A correlation in the Ising antiferromagnet on the bilayer honeycomb lattice

The infinite bilayer honeycomb lattice has sites A, B, C and D in each cell (x,y). The bonds are A–B, A–C, A–C(−1,0), A–C(0,−1), B–D, B–D(−1,0), B–D(0,−1), C–D and their translates, where a bare letter means cell 0. Each site has a spin + or −, and δᵢⱼ is 1 for equal spins and 0 otherwise. The Boltzmann weight has a factor (2/3)^δᵢⱼ for each bond. Up to a shift of the energy's zero, that is H = −ΣJσᵢσⱼ with βJ = −0.203. Bound ⟨δᵢⱼ⟩ on sites B and D, averaged over the lattice's symmetries, in any periodic Gibbs state.

Bounds are rounded outwards (lower ones down, upper ones up), and the gaps between them come from the printed numbers.

Averaging over lattice symmetries and reversing all spins keeps a state Gibbs. In a Gibbs state any finite set of free sites has Boltzmann probabilities given its boundary (the Dobrushin–Lanford–Ruelle equations), but the boundary's distribution is unknown. So any quantity's average lies between its least and greatest conditional mean, and terms that average to zero by symmetry may be added to it first. The tables give these conditional means, with one boundary state for each distinct row of means, and in each ⟨X⟩ is the wanted average.

Let site 0 = A be free, with the boundary 1 = B, 2 = C, 3 = C(−1,0), 4 = C(0,−1). Take X = (δ₀₂ + δ₀₃ + δ₀₄)/3.
boundary | odds +:− | X
++++ | 16:81 | 16/97
+++− | 4:9 | 17/39
++−− | 1:1 | 1/2
+−−− | 9:4 | 4/13
X is least at ++++, so ⟨X⟩ ≥ 16/97. X is greatest at ++−−, so ⟨X⟩ ≤ 1/2.

Let sites 0 = C(−1,0) and 1 = A be free, with the boundary 2 = A(−1,0), 3 = A(−1,1), 4 = D(−1,0), 5 = B, 6 = C, 7 = C(0,−1). Take X = δ₀₁, Y = (δ₀₂ + δ₀₃ + δ₁₆ + δ₁₇)/4 and V = (δ₀₂ + δ₀₃ + δ₁₆ + δ₁₇ + δ₄₅)/5. By symmetry ⟨X⟩ = ⟨Y⟩ and ⟨X⟩ = ⟨V⟩.
boundary | odds ++:+−:−+:−− | X | Y | V | X + (5/11)(X − Y) + (2/11)(X − V) | X − (3/7)(X − Y) + (1/12)(X − V)
++++++ | 64:324:324:729 | 0.55031 | 0.26926 | 0.41541 | 0.703 | 0.441102
+++++− | 16:36:81:81 | 97/214 | 159/428 | 266/535 | 0.482 | 0.415
++++−− | 16:16:81:36 | 52/149 | 42/149 | 317/745 | 0.366 | 0.314
+++−++ | 16:36:81:81 | 97/214 | 149/428 | 149/535 | 0.533 | 0.423
+++−+− | 16:16:81:36 | 52/149 | 213/596 | 213/745 | 0.357 | 0.358
+++−−− | 144:64:729:144 | 0.2664 | 0.1924 | 0.1539 | 0.3205 | 0.244
++−++− | 4:9:9:9 | 13/31 | 57/124 | 57/155 | 0.410 | 0.441
++−+−− | 4:4:9:4 | 8/21 | 8/21 | 32/105 | 0.395 | 0.387
++−−++ | 4:9:9:9 | 13/31 | 13/31 | 83/155 | 0.398 | 0.410
++−−+− | 4:4:9:4 | 8/21 | 37/84 | 58/105 | 0.323 | 0.392
+−+++− | 4:9:9:9 | 13/31 | 1/2 | 3/5 | 0.350 | 0.439
+−+−+− | 4:4:9:4 | 8/21 | 1/2 | 2/5 | 0.323 | 0.430
X + (5/11)(X − Y) + (2/11)(X − V) is least at +++−−−, so ⟨X⟩ ≥ 0.3205. X − (3/7)(X − Y) + (1/12)(X − V) is greatest at ++++++, so ⟨X⟩ ≤ 0.4412.

Let sites 0 = C(−1,0), 1 = A and 2 = B be free, with the boundary 3 = A(−1,0), 4 = A(−1,1), 5 = D(−1,0), 6 = C, 7 = C(0,−1), 8 = D, 9 = D(0,−1). Take X = δ₀₁, Y = (δ₁₆ + δ₁₇)/2, V = (δ₀₃ + δ₀₄)/2 and W = δ₂₅. By symmetry ⟨X⟩ = ⟨Y⟩, ⟨V⟩ = ⟨Y⟩ and ⟨Y⟩ = ⟨W⟩.
boundary | X | Y | V | W | X + (2/3)(X − Y) − (3/10)(V − Y) + (1/15)(Y − W) | X − (1/3)(X − Y) + (1/6)(V − Y) + (1/35)(Y − W)
+++++++ | 0.4775 | 0.4074 | 0.2495 | 0.2495 | 0.582 | 0.432
++++++− | 238/481 | 97/259 | 0.254 | 0.428 | 0.608 | 0.433
+++++−− | 0.514 | 0.338 | 0.259 | 0.627 | 0.636 | 0.434
++++−++ | 0.372 | 1/2 | 0.221 | 0.221 | 0.389 | 0.376
++++−+− | 0.390 | 1/2 | 0.226 | 0.390 | 0.406 | 0.384
++++−−− | 149/363 | 1/2 | 28/121 | 214/363 | 0.425 | 0.393
+++−−++ | 0.2827 | 0.2232 | 0.1968 | 0.1968 | 0.332 | 0.259
+++−−+− | 0.296 | 32/129 | 112/559 | 0.355 | 0.335 | 0.269
+++−−−− | 54/173 | 0.279 | 0.205 | 0.554 | 0.338 | 0.281
++−++++ | 214/493 | 169/493 | 214/493 | 279/493 | 0.453 | 0.412
++−+++− | 149/338 | 4/13 | 149/338 | 62/169 | 0.486 | 0.417
++−++−− | 0.4463 | 0.2791 | 0.4463 | 0.2048 | 0.513 | 0.421
++−+−++ | 124/313 | 1/2 | 124/313 | 189/313 | 0.351 | 0.411
++−+−+− | 21/52 | 1/2 | 21/52 | 21/52 | 0.375 | 0.423
++−+−−− | 149/363 | 1/2 | 149/363 | 28/121 | 0.396 | 0.433
++−−−++ | 84/233 | 64/233 | 84/233 | 149/233 | 0.368 | 0.336
++−−−+− | 62/169 | 4/13 | 62/169 | 149/338 | 0.380 | 0.353
++−−−−− | 0.373 | 0.338 | 0.373 | 0.259 | 0.391 | 0.369
+−+++++ | 0.42798 | 97/259 | 1/2 | 0.25423 | 0.434 | 0.43451
+−++++− | 214/493 | 169/493 | 1/2 | 214/493 | 0.442 | 0.427
+−+++−− | 149/338 | 4/13 | 1/2 | 107/169 | 0.450 | 0.419
+−++−++ | 0.3896 | 1/2 | 1/2 | 0.2258 | 0.334 | 0.434
+−++−+− | 124/313 | 1/2 | 1/2 | 124/313 | 0.334 | 0.434
+−++−−− | 21/52 | 1/2 | 1/2 | 31/52 | 0.333 | 0.433
+−+−−++ | 0.3554 | 32/129 | 1/2 | 112/559 | 0.355 | 0.363
+−+−−+− | 84/233 | 64/233 | 1/2 | 84/233 | 0.344 | 0.367
+−+−−−− | 62/169 | 4/13 | 1/2 | 189/338 | 673/2028 | 0.372
X + (2/3)(X − Y) − (3/10)(V − Y) + (1/15)(Y − W) is least at +−+−−−−, so ⟨X⟩ ≥ 673/2028. X − (1/3)(X − Y) + (1/6)(V − Y) + (1/35)(Y − W) is greatest at +−+++++, so ⟨X⟩ ≤ 0.4346.

Using every such identity gives a linear program for the boundary states' probabilities. Each row below adds one set of free sites, which replaces any that it contains. Gaps are relative to |⟨δᵢⱼ⟩ − 1/2|, the distance from random states, which is 0.108 at the last row's midpoint.
region added | unknowns | ⟨δᵢⱼ⟩ ≥ | ⟨δᵢⱼ⟩ ≤ | gap | time
each single site | 4 | 0.164 | 0.500 | 311% | <0.01 s
C(−1,0), A | 14 | 0.321 | 0.441 | 111% | <0.01 s
A, B | 22 | 0.321 | 0.441 | 111% | 0.01 s
C(−1,0), A, B | 36 | 0.345 | 0.431 | 80% | 0.02 s
C(0,−1), A(1,−1), A | 108 | 0.361 | 0.416 | 51% | 0.08 s
C(−1,0), D(−1,0), A, B | 102 | 0.361 | 0.416 | 51% | 0.06 s
A, C, D, A(1,0), A(0,1) | 82 | 0.361 | 0.411 | 46% | 0.07 s
C(0,−1), D(0,−1), A(1,−1), B(1,−1), A, B | 204 | 0.375 | 0.406 | 29% | 0.4 s
A, B, C, D, A(1,0), A(0,1), B(0,1) | 528 | 0.375 | 0.405 | 28% | 4 s
C(0,−1), D(0,−1), A(1,−1), A, B, C, D, A(1,0) | 1,072 | 0.383 | 0.401 | 17% | 34 s

In row 7, the range is [0.320, 0.421] from one region and its own symmetries alone, the same with identities between single sites and [0.361, 0.411] with those between pairs. The largest shifts, in total variation, that each neighbour alone can cause in a site's distribution sum to as much as 4×5/26 ≈ 0.769, so Dobrushin's criterion proves the Gibbs state unique. With the weight (2/3)^(δᵢⱼ) changed to w^(δᵢⱼ), row 7 gives [0.034, 0.339] at w = 1/3, [0.184, 0.370] at w = 1/2, [0.438, 0.447] at w = 4/5 and [0.465, 0.468] at w = 7/8.